Exactly solvable pieces for the spin-1 Heisenberg model on a bond-depleted body-centred cubic lattice, J = (1, 1)

Spins 1 sit on an infinite body-centred cubic lattice with 1/3 of its bonds removed. Its 3D cell has three sites (A1, A2, B), and B(1,1,0) is B shifted by (1,1,0) cells. Each cell's eight bonds form two symmetry classes:
class 1, J₁ = 1: A1–B, A1–B(1,1,0), A2–B(1,0,1), A2–B(0,1,1) (making sheets)
class 2, J₂ = 1: A1–A2, A1–A2(−1,0,0), A1–A2(0,−1,0), A1–A2(−1,−1,0) (making sheets)
H = Σ J Sᵢ·Sⱼ counts each bond once, with ħ = 1. Bound the ground-state energy per site, e.

Decimal bounds are rounded outwards (lower ones down, upper ones up). Gaps and percentages come from the printed numbers.

Let cₖ be the mean of ⟨S·S⟩ over class k. The classes have 4/3 and 4/3 bonds per site, so e = (4/3)c₁ + (4/3)c₂. An operator inequality on a small piece, averaged over its symmetry copies, constrains c₁ and c₂ in any state. Minimizing e under such constraints gives a lower bound. A piece's sites are numbered as listed, and a sum of spins shares its letter with its quantum number.

Single bonds allow −2 ≤ c₁, c₂ ≤ 1, so e ≥ −16/3, with the optimum c = (−2, −2).

Stars.
(a) On the four-arm star {B, A1, A1(−1,−1,0), A2(−1,0,−1), A2(0,−1,−1)}, K = S₂+S₃+S₄+S₅ and T = S₁+K give S₁·K = (1/2)T(T+1) − (1/2)K(K+1) − 1, with minimum −5 at (K, T) = (4, 3) (next −4 at (3, 2), then −3 at (2, 1)). Its four bonds of class 1 give 4c₁ ≥ −5, which the last optimum's −8 violates.
(b) On the six-arm star {A1, A2, B, A2(−1,0,0), A2(0,−1,0), A2(−1,−1,0), B(1,1,0)}, K = S₂+…+S₇ and T = S₁+K give S₁·K = (1/2)T(T+1) − (1/2)K(K+1) − 1, with minimum −7 at (K, T) = (6, 5) (next −6 at (5, 4), then −5 at (4, 3)). Its bonds 1–3, 1–7 (class 1) and 1–2, 1–4, 1–5, 1–6 (class 2) give 2c₁ + 4c₂ ≥ −7, which the last optimum's −12 violates.
By (a) and (b), e = (1/6)(4c₁) + (1/3)(2c₁ + 4c₂) ≥ −5/6 − 7/3 = −19/6, now at c = (−5/4, −9/8).

Complete multipartite pieces.
(c) On the square {A1, B(0,0,1), A2(−1,0,0), A2(0,−1,0)} (opposite corners first), K = S₁+S₂, L = S₃+S₄ and T = K+L give K·L = (1/2)T(T+1) − (1/2)L(L+1) − (1/2)K(K+1), with minimum −6 at (K, L, T) = (2, 2, 0) (next −5 at (2, 2, 1)). Its bonds 2–3, 2–4 (class 1) and 1–3, 1–4 (class 2) give 2c₁ + 2c₂ ≥ −6, which the last optimum's −19/4 satisfies.
They gain nothing, as c = (−5/4, −9/8) still satisfies both inequalities kept for these pieces. The other is 4c₂ ≥ −6, from equal weights on the square {A1, A1(1,0,0), A2, A2(0,−1,0)} (opposite corners first).

Trial states give upper bounds.
Put A2 and B down and A1 up, reversing with each step along the third axis. Then 4 of 4 and 4 of 4 bonds are antiparallel, so c = (−1, −1) and e ≤ −8/3 < −2.6666.
On each antiparallel bond, with i up and j down, now apply exp(−2iθ SˣᵢSʸⱼ), and write s = sin θ, u = cos θ. These gates commute, and a partner of spin S shortens a site's mean spin by u^(2S). Summing 2S over a site's partners gives m = 12 (A1, A2) and 8 (B). With g = uᵐ⁻¹, a gated bond's ⟨S·S⟩ is multiplied by gᵢgⱼ + s(gᵢ + gⱼ):
  c₁ = −u¹⁸ − su⁷ − su¹¹
  c₂ = −u²² − 2su¹¹
At s = 0.09, c ≈ (−1.1030, −1.0865) and e ≤ −2.9193.

Each row keeps the pieces above it, except in the last column. Gaps run from the exact fractions above to the −2.9193 of the gated state, relative to its magnitude.
pieces added | inequalities kept for these pieces (the strongest for each left side) | e ≥ | gap | e ≥ from these and single bonds
single bonds | 4 | −5.3334 | 83% | −5.3334
stars | 6 | −3.1667 | 8.5% | −3.1667
complete multipartite pieces | 2 | −3.1667 | 8.5% | −4.0000
The last column also rests on:
  for complete multipartite pieces, e = (2/3)(2c₁ + 2c₂) ≥ −4
Of the inequalities kept in all rows together, four aren't printed above, as no bound in the table needs them.

So −3.1667 ≤ e ≤ −2.9193. The gated state leaves slack 0.5880 in (a) and 0.4480 in (b). Multiplied by 1/6 and 1/3, that is 40% and 60% of the gap of 0.2474. With e ≤ −2.9193, single bonds and the lettered inequalities force −1.250 ≤ c₁ ≤ −0.878; −1.311 ≤ c₂ ≤ −0.939.